A lower bound from overlapping impurity models for a 10-site piece of the triangular lattice in the attractive Hubbard model

The sites, with one orbital each, lie on a triangular grid:

   1
 2   3
   4   5   6   7
     8   9  10

The 17 nearest-neighbour bonds are 1–2–…–7, 8–9–10, 1–3, 2–4, 3–5, 4–8, 5–8, 5–9, 6–9, 6–10 and 7–10. The Hamiltonian is H = −Σ tᵢⱼhᵢⱼ + U Σ nᵢ↑nᵢ↓, where hᵢⱼ = Σσ (c†ᵢσ cⱼσ + h.c.) hops along a bond. The hopping tᵢⱼ is 0.3 on 2–4 and 9–10, and 1 on the other bonds, with U = −3.

We bound E₀, the lowest energy of this finite lattice model with 11 electrons, by writing H as small impurity models plus free electrons.

Bounds are rounded outwards (lower ones down, upper ones up, after a tiny safety margin that can shift even round values). Gaps and their percentages come from the printed numbers.

The one-electron levels are −3.474, −2.267, −1.516, −0.152, 0.380, 0.959, 1, 1.420, 1.611 and 2.039, so 11 free electrons leave an open shell, with one in the orbital at 0.959. The best determinant found gives −22.719 and a Lanczos vector of spin 1/2 over 52,920 determinants gives E₀ ≤ −23.626. The difference, 0.907, serves as the correlation energy.

Let P be the spin-summed density matrix of free electrons at a temperature τ. For τ = 1, the best of seven tried for single sites, the chemical potential is 0.52 and the occupations, each rounded from its full value, are 1.96, 1.88, 1.77, 1.32, 1.07, 0.78, 0.76, 0.58, 0.50 and 0.36. In P, site i is tied to just one other orbital, its bath fᵢ ∝ Σ Pᵢⱼcⱼ over j ≠ i. Since −3n↑n↓ = −1.5(n − 1)² − 1.5(n − 1), we take from H, for each site, the two-orbital piece −1.5(nᵢ − 1)² − vΣσ(c†ᵢσfᵢσ + h.c.) + a(nᵢ − 1) + b(Σσ f†ᵢσfᵢσ − 1), with fᵢ normalized. What remains has no interaction, and the lowest energies of all the parts add up to a lower bound, although the fᵢ overlap. A piece's lowest energy is taken over all electron numbers. Below, fᵢ is row i of 100P, rounded and without its smallest entries, for the first of the equivalent sites; v, a and b are tuned; and the slack is the piece's mean in the symmetry-averaged trial state less its bound.

sites | fᵢ ∝ | v | a | b | energy ≥ | slack
1, 7 | 37c₂ + 33c₃ − 7c₄ − 5c₅ − 2c₈ | 0.57 | −0.33 | −0.29 | −2.1201 | 0.113
2, 10 | 37c₁ + 33c₃ + 6c₄ − 6c₅ − 3c₈ | 0.55 | −0.28 | −0.31 | −2.0901 | 0.084
3, 6 | 33c₁ + 33c₂ + 32c₄ + 30c₅ − 8c₈ − 7c₉ − 3c₆ | 0.66 | −0.32 | −0.46 | −2.2869 | 0.208
4, 9 | 33c₈ + 32c₃ + 29c₅ − 10c₉ − 7c₁ − 7c₆ + 6c₂ | 0.59 | −0.24 | −0.23 | −2.1483 | 0.137
5 | 30c₃ + 30c₆ + 29c₄ + 29c₉ + 27c₈ − 6c₂ − 6c₁₀ − 5c₁ − 5c₇ | 0.7 | −0.34 | −0.51 | −2.3630 | 0.225
8 | 33c₄ + 33c₉ + 27c₅ − 8c₃ − 8c₆ − 3c₂ − 3c₁₀ − 2c₁ − 2c₇ | 0.56 | −0.31 | −0.28 | −2.0991 | 0.272

The 10 pieces add up to at least −21.7529. H's one-body matrix less theirs has eigenvalues e = −0.521, 0.353, 0.616, 0.623, 0.649, 0.653, 0.661, 0.928, 0.959 and 1.438, and the remainder is Σ e(n − 1) over those orbitals, plus (U/2)(11 − 10) = −1.5. With 11 electrons Σ e(n − 1) is at least −2.266, so E₀ ≥ −1.5 − 2.266 − 21.7529 = −25.5189. The 10 pieces' slacks add up to 1.581, which is 84% of the 1.8929 between this and the upper bound.

With P unrounded, τ sets how far the baths reach. A piece can also be a bond with its baths (orthogonalized to it and each other), any one-body terms and tuned shares of U. Each bound is found and verified in about 0.2 s for sites and 1.3 s for bonds, and gaps are shares of the correlation energy.

τ | neighbours' share of Σ Pᵢⱼ², i ≠ j | E₀ ≥ from 10 sites | gap | E₀ ≥ from 17 bonds | gap
0.1 | 76% | −26.338 | 299% | −25.019 | 154%
0.2 | 78% | −26.181 | 282% | −24.987 | 150%
0.3 | 82% | −25.966 | 258% | −24.973 | 149%
0.5 | 89% | −25.696 | 228% | −24.955 | 147%
0.7 | 93% | −25.557 | 213% | −24.924 | 143%
1 | 96% | −25.464 | 203% | −24.890 | 139%
2 | 99% | −25.498 | 206% | −24.904 | 141%

Without baths, the bounds and gaps are −29.599 (659%) for sites, −28.407 (527%) for bonds, −26.694 (338%) for triples and −25.676 (226%) for connected sets of four. At best, −24.890 ≤ E₀ ≤ −23.626. At other U, the best of those temperatures give:

U | best determinant | E₀ ≤ | τ | E₀ ≥ from sites | gap | τ | E₀ ≥ from bonds | gap
−0.5 | −14.6091 | −14.6445 | 0.1 | −14.9184 | 774% | 0.1 | −14.8244 | 508%
−1 | −16.130 | −16.270 | 0.2 | −16.901 | 451% | 0.1 | −16.666 | 283%
−2 | −19.220 | −19.761 | 1 | −21.067 | 241% | 0.2 | −20.655 | 165%
−4 | −26.506 | −27.778 | 2 | −30.062 | 180% | 2 | −29.322 | 121%
−8 | −44.380 | −45.780 | 2 | −49.606 | 273% | 2 | −48.678 | 207%